Weighted clusters for the spin-1/2 J–Q model on the J₁–J₂–J₃ triangular lattice, J = (1, 1, 0.2), Q = 1

Spins 1/2 sit on the infinite J₁–J₂–J₃ triangular lattice. Its 2D cell has one site (A), and A(1,0) is A shifted by (1,0) cells. Each cell's nine bonds form three symmetry classes:
class 1, J₁ = 1: A–A(1,0), A–A(0,1), A–A(1,−1) (first neighbours, making a connected net)
class 2, J₂ = 1: A–A(1,1), A–A(2,−1), A–A(1,−2) (second neighbours, making separate nets)
class 3, J₃ = 0.2: A–A(2,0), A–A(0,2), A–A(2,−2) (third neighbours, making separate nets)
H = Σ J Sᵢ·Sⱼ − Q Σ R counts each bond once, with Q = 1 and ħ = 1. Each cell has a term R on the rings A–A(0,1)–A(1,0)–A(1,−1), A–A(0,1)–A(1,1)–A(1,0) and A–A(1,−1)–A(2,−1)–A(1,0). On a ring 1–2–3–4, R = Π₁₂Π₃₄ + Π₁₄Π₂₃, with the singlet projector Πᵢⱼ = 1/4 − Sᵢ·Sⱼ. Bound the ground-state energy per site, e.

Bounds are rounded outwards (lower ones down, upper ones up), and a tiny safety margin can shift even round values. Gaps and percentages come from the printed numbers.

Let c₁, c₂, c₃ be the means of ⟨S·S⟩ over each class and r that of ⟨R⟩ over the rings. Then e = 3c₁ + 3c₂ + 0.6 c₃ − 3r. One bond has S·S = −3/4, 1/4 at total spin 0, 1, with levels −0.75, 0.25 in classes 1 and 2; −0.15, 0.05 in class 3. R lies between 0 and 3/2. Term by term, e ≥ −6 × 0.75 − 3 × 0.15 − 3 × 1.5 = −9.4500.

Any state bounds e from above. These repeat a unit along the given cell vectors, perhaps with commuting or disjoint gates on top, so that interval arithmetic can evaluate them on the infinite lattice.
optimized unit | repeated by | e ≤
two unentangled spins | (1,0) (1,−2) | −1.35 + 10⁻⁶
one 16-site cluster | (3,2) (2,−4) | −1.7904
one 16-site cluster joined by three 4-site gates | (3,2) (2,−4) | −1.9131

For Anderson's cluster bound, spread one cell's total couplings, 3 for c₁, 3 for c₂, 0.6 for c₃ and −3 for r, over the matching terms in a cluster, to make an operator W. Averaged over its symmetry copies, ⟨W⟩ = e in the ground state, so e ≥ λ for its lowest eigenvalue λ. The weights can be tuned, and other terms added with weights that cancel over equivalent places, since neither changes that average. These are six of 50 clusters tried with tuned weights, each the best trade-off of bound and simplicity in its size range, except II, picked as a weaker contrast:
I, a 6-site simplex with one of its 30 neighbours: A, A(1,0), A(−1,0), A(0,−1), A(1,−1), A(1,−2), A(−1,−2)
II, A with six of its 18 neighbours: A, A(1,0), A(−1,0), A(0,1), A(0,−1), A(1,−1), A(−1,1)
III, A with eight of its 18 neighbours: A, A(−1,0), A(0,−1), A(−1,1), A(1,0), A(0,1), A(1,−1), A(−1,−1), A(−2,1)
IV, A with ten of its 18 neighbours: A, A(−1,0), A(0,−1), A(−1,1), A(1,0), A(0,1), A(1,−1), A(−1,−1), A(−2,1), A(1,−2), A(−1,2)
V, A with twelve of its 18 neighbours: A, A(1,0), A(−1,0), A(0,1), A(0,−1), A(1,−1), A(−1,1), A(1,1), A(−1,−1), A(2,−1), A(−2,1), A(1,−2), A(−1,2)
VI, a 5-site simplex with ten of its 30 neighbours: A, A(1,0), A(−1,0), A(0,1), A(0,−1), A(1,−1), A(−1,1), A(1,1), A(−1,−1), A(2,−2), A(−2,2), A(2,−1), A(−2,1), A(1,−2), A(−1,2)

The table has certified lower bounds on e, with the number of free weights in brackets. The gap is from a row's best bound to the best trial state's energy, relative to 1.5381, that state's depth below the infinite-temperature energy −0.375.
cluster | sites | bonds by class | equal weights | tuned weights | added pair terms | added four-site terms | gap | seconds
I | 7 | 9+4+5 | −3.0267 | −2.6328 (9) | none free | −2.6014 (27) | 45% | 0.1
II | 7 | 12+6+3 | −2.9010 | −2.7251 (1) | none free | none free | 53% | <0.1
III | 9 | 16+9+7 | −2.7355 | −2.3593 (20) | −2.3577 (21) | −2.2459 (158) | 22% | 1
IV | 11 | 20+13+11 | −2.5564 | −2.2630 (27) | −2.2622 (30) | not run | 23% | 0.8
V | 13 | 24+18+15 | −2.3904 | −2.2033 (6) | none free | −2.1646 (52) | 16% | 21
VI | 15 | 30+22+17 | −2.4734 | −2.1843 (24) | −2.1565 (31) | not run | 16% | 19
On VI, tuned weights close 52% of the gap from −2.4734 and added pair terms 5.0%.

Number the sites of I from 1 to 7. Each row's terms share its weight evenly.
for | terms | equal weight | mean in a ground state of that W | tuned weight
c₁ | 1–2, 2–5 | 2/3 | −0.349 | 1.058
c₁ | 1–3, 5–6 | 2/3 | −0.326 | 1.245
c₁ | 1–4, 4–5 | 2/3 | −0.458 | −0.311
c₁ | 1–5 | 1/3 | 0.247 | −0.127
c₁ | 3–4, 4–6 | 2/3 | 0.186 | 1.135
c₂ | 1–6, 3–5 | 1.5 | −0.273 | 1.888
c₂ | 2–4 | 0.75 | 0.186 | 0.853
c₂ | 4–7 | 0.75 | −0.304 | 0.259
c₃ | 2–3, 2–6 | 0.24 | 0.238 | 0.677
c₃ | 3–6 | 0.12 | 0.247 | 0.427
c₃ | 3–7, 6–7 | 0.24 | −0.424 | −0.504
r | 4–1–2–5 | −1 | 1.044 | −1.018
r | 3–4–5–1, 4–1–5–6 | −2 | 0.460 | −1.982
Equal weights let c₁ be −0.458 on 1–4 but 0.247 on the equivalent 1–5. Tuning gives these two terms the weights −0.16 and −0.13, and both means become −0.184 in a mixture of the tuned W's lowest states. For total Sᶻ = 1/2, 3/2, 5/2, 7/2, W's lowest levels are −2.6329, −2.6329, −0.4050, 1.6500. With these rounded weights, interval Cholesky factorization proves W ≥ −2.6330, so e ≥ −2.6330. The table's −2.6328 comes from a separate certificate, with the weights tuned to seven decimals.

The best lower bound is the table's entry for VI with added pair terms, whose certificate isn't printed. So −2.1565 ≤ e ≤ −1.9131, which is 0.5631 to 0.8065 below the unentangled state's −1.35.
uncertified mean | optimum of cluster VI | best trial state | difference × coefficient in e
c₁ | −0.1642 | −0.1498 | 0.0432
c₂ | −0.0549 | −0.0478 | 0.0213
c₃ | 0.1721 | 0.1583 | −0.0083
r | 0.5341 | 0.4717 | 0.1872
The last column adds up to 0.2434, which is cluster VI's gap.

Retuning cluster V, without added terms, at other values of Q gives these bounds, beside its uncertified means:
Q | e ≥ | c₁ | c₂ | c₃ | r
0.25 | −1.0298 | −0.13 | −0.13 | 0.17 | 0.47
0.5 | −1.4024 | −0.15 | −0.10 | 0.19 | 0.52
0.75 | −1.7972 | −0.16 | −0.08 | 0.19 | 0.53
1.25 | −2.6168 | −0.17 | −0.04 | 0.18 | 0.55
1.5 | −3.0338 | −0.17 | −0.04 | 0.17 | 0.56
2 | −3.8733 | −0.18 | −0.02 | 0.17 | 0.56
Used as a trial state at another Q, the original ground state has energy e + (−3r)(Q − 1), which can't be below that row's bound. Since e ≤ −1.9131, Q = 2 gives r ≤ (−3.8733 + 1.9131)/(−3) ≤ 0.654 and Q = 0.25 gives r ≥ (−1.0298 + 1.9131)/2.25 ≥ 0.392.